Confining the equilibrium size of ¹A₁ in two electrons on three charges 3/2 (isosceles triangle with apex angle 90°)

Two electrons move in the continuum around fixed point charges: X(1) and X(3) are each a distance R from X(2), at an angle of 90°. In atomic units Ĥ = h₁ + h₂ + 1/r₁₂ + C/R, with h = −∇²/2 − (3/2)/r_X(1) − (3/2)/r_X(2) − (3/2)/r_X(3). Here C/R is the centres' exact repulsion, so C is 2·(9/4)/1 + (9/4)/1.414 ≈ 6.091. The point group is C2v, with X(1) at (0, 0.71, −0.24)R, X(2) at (0, 0, 0.47)R and X(3) at (0, −0.71, −0.24)R. E(R) is the lowest level in ¹A₁ (totally symmetric). Where is its minimum, with the shape held fixed?

Bounds are rounded outwards (lower ones down, upper ones up), C is rounded down in the bound for small R, and each chord's constant term comes from its rounded slope. Gaps and the percentage come from the printed numbers, and the gaps are rounded up.

At each size, h is replaced by certified lower bounds on its levels, and 1/r₁₂ by the smaller (Q r₁₂ Q)⁻¹ on a set Q of orbital pairs. That is Bazley's lower bound on E, and it also gives a ρ below the next level. A normalized ψ of K correlated Gaussians gives the upper bound λ, with residual r = (Ĥ − λ)ψ. For a shift c that makes Ĥ + c positive, (Ĥ − E)(Ĥ − ρ)/(Ĥ + c) ≥ 0. This weighted form of Temple's inequality puts E within the gap μ(ρ + c)/(ρ − λ) of λ, for a certified μ ≥ ⟨r|(Ĥ + c)⁻¹|r⟩, rounded up far enough to cover the rounding of λ. An uncertified scan with a small basis locates the well and guides the choice of sizes. At R = 2.03, where ρ = −1.255 and c = 6.2:

K | λ | weighted gap
8 | −1.869 | 0.0415·4.945/0.614 ≤ 0.335
16 | −1.8869 | 0.0103·4.945/0.6319 ≤ 0.0807
32 | −1.8909 | 0.00172·4.945/0.6359 ≤ 0.0134
64 | −1.89155 | 0.000226·4.945/0.63655 ≤ 0.00176
128 | −1.891638 | 2.36×10⁻⁵·4.945/0.636638 ≤ 0.000184
256 | −1.8916460 | 2.92×10⁻⁶·4.945/0.6366460 ≤ 0.0000227

The well's lowest upper bound is U = −1.8916460, at R = 2.03. Other sizes, each with its own c, can do with fewer Gaussians where they lie well above that:

R | Bazley | ρ | K | λ | weighted gap | best lower bound L | seconds
0.8 | −0.9681 | 1.263 | 8 | −0.891 | 0.0316·7.85/2.154 ≤ 0.116 | −0.9681 | 5.8
1.45 | −1.8569 | −0.689 | 32 | −1.82161 | 0.00157·5.311/1.13261 ≤ 0.00737 | −1.82898 | 6.9
1.8 | −1.9070 | −1.082 | 128 | −1.884920 | 1.99×10⁻⁵·4.935/0.802920 ≤ 0.000123 | −1.885043 | 20
1.93 | −1.9098 | −1.187 | 256 | −1.8905313 | 2.64×10⁻⁶·4.858/0.7035313 ≤ 0.0000183 | −1.8905496 | 67
1.99 | −1.9096 | −1.229 | 256 | −1.8914598 | 2.68×10⁻⁶·4.911/0.6624598 ≤ 0.0000199 | −1.8914797 | 63
2.013 | −1.9097 | −1.245 | 256 | −1.8916046 | 2.76×10⁻⁶·4.93/0.6466046 ≤ 0.0000211 | −1.8916257 | 58
2.03 | −1.9090 | −1.255 | 256 | −1.8916460 | 2.92×10⁻⁶·4.945/0.6366460 ≤ 0.0000227 | −1.8916687 | 64
2.057 | −1.9089 | −1.273 | 256 | −1.8916070 | 3.05×10⁻⁶·4.966/0.6186070 ≤ 0.0000245 | −1.8916315 | 62
2.075 | −1.9087 | −1.284 | 256 | −1.8915159 | 2.87×10⁻⁶·4.981/0.6075159 ≤ 0.0000236 | −1.8915395 | 63
2.12 | −1.9072 | −1.311 | 256 | −1.8910881 | 2.74×10⁻⁶·4.816/0.5800881 ≤ 0.0000228 | −1.8911109 | 49
2.22 | −1.9047 | −1.367 | 128 | −1.889340 | 2.26×10⁻⁵·4.89/0.522340 ≤ 0.000212 | −1.889552 | 19
2.4 | −1.8975 | −1.451 | 128 | −1.884763 | 2.64×10⁻⁵·4.812/0.433763 ≤ 0.000293 | −1.885056 | 21
2.75 | −1.8860 | −1.575 | 128 | −1.876547 | 2.57×10⁻⁵·5.011/0.301547 ≤ 0.000428 | −1.876975 | 18
3 | −1.8851 | −1.644 | 256 | −1.8743864 | 2.97×10⁻⁶·4.926/0.2303864 ≤ 0.0000636 | −1.8744500 | 60
3.2 | −1.8814 | −1.689 | 128 | −1.875514 | 2.37×10⁻⁵·5.008/0.186514 ≤ 0.000637 | −1.876151 | 17
3.6 | −1.8890 | −1.765 | 128 | −1.884757 | 1.79×10⁻⁵·5.144/0.119757 ≤ 0.000769 | −1.885526 | 18
3.78 | −1.8944 | −1.792 | 256 | −1.891296 | 2.37×10⁻⁶·5.197/0.099296 ≤ 0.000125 | −1.891421 | 56
4.5 | −1.9284 | −1.879 | 128 | −1.92511 | 1.14×10⁻⁵·5.368/0.04611 ≤ 0.00133 | −1.92644 | 19

Scaling lengths by R turns R²Ĥ into a kinetic energy plus R times a fixed potential, so R²E is concave and lies above its chords. Between sizes a and b, R²(E − U) is therefore at least its own chord less |U|(R − a)(b − R). Give each size with L > U the reach w = R√((L − U)/|U|), rounded down. By Cauchy–Schwarz, E stays above U between two sizes whose reaches add up to more than the step between them:

R | L − U | w | w + next w, against the step
0.8 | 0.9235460 | 0.558 | 0.821 > 0.65
1.45 | 0.0626660 | 0.263 | 0.369 > 0.35
1.8 | 0.0066030 | 0.106 | 0.1524 > 0.13
1.93 | 0.0010964 | 0.0464 | 0.065 > 0.06
1.99 | 0.0001663 | 0.0186 | 0.02519 > 0.023
2.013 | 0.0000203 | 0.00659 | —
2.03 | −0.0000227 | no reach | —
2.057 | 0.0000145 | 0.00569 | 0.02119 > 0.018
2.075 | 0.0001065 | 0.0155 | 0.0511 > 0.045
2.12 | 0.0005351 | 0.0356 | 0.1094 > 0.1
2.22 | 0.0020940 | 0.0738 | 0.2148 > 0.18
2.4 | 0.0065900 | 0.141 | 0.383 > 0.35
2.75 | 0.0146710 | 0.242 | 0.528 > 0.25
3 | 0.0171960 | 0.286 | 0.575 > 0.2
3.2 | 0.0154950 | 0.289 | 0.493 > 0.4
3.6 | 0.0061200 | 0.204 | 0.2452 > 0.18
3.78 | 0.0002250 | 0.0412 | —
4.5 | −0.0347940 | no reach | —

For small R, uniting the centres and dropping the electrons' repulsion (1s², charge 9/2) gives E ≥ −20.25 + 6.0909/R, which is at least 0.05 up to R = 0.3. Its reach there is 0.303, and 0.861 > 0.5 joins it to R = 0.8. Over R ≤ 3.78, then, E is lowest between R = 2.013 and 2.057 (±1.1%), which proves a local minimum. The chords there, rounded down to R²E ≥ 7.7509028 − 7.6582662R and 7.8872256 − 7.7254203R, keep E above −1.891685 and −1.891734, so that minimum is in [−1.891734, −1.8916460]. E is at least −1.8744500 at R = 3 and down to −1.92511 or less at 4.5, so a barrier separates the well from the latter size. Scaling a trial function of kinetic energy T from its own size a gives E(R) ≤ T(a/R)² + (λ − T)(a/R). That is weakest between R = 2.75 and 3, where T = 1.8320 and 1.8721, and keeps E below −1.871 all the way. So the barrier is between 0.0171960 and 0.020734 high. The minimum is at least 0.358266 above separated centres with one 1s electron on a charge 3/2 and one 1s electron on another charge 3/2 (−9/8 − 9/8 = −2.25). Bazley's bounds alone first exceed U at R = 1.45 and 2.75, going outwards.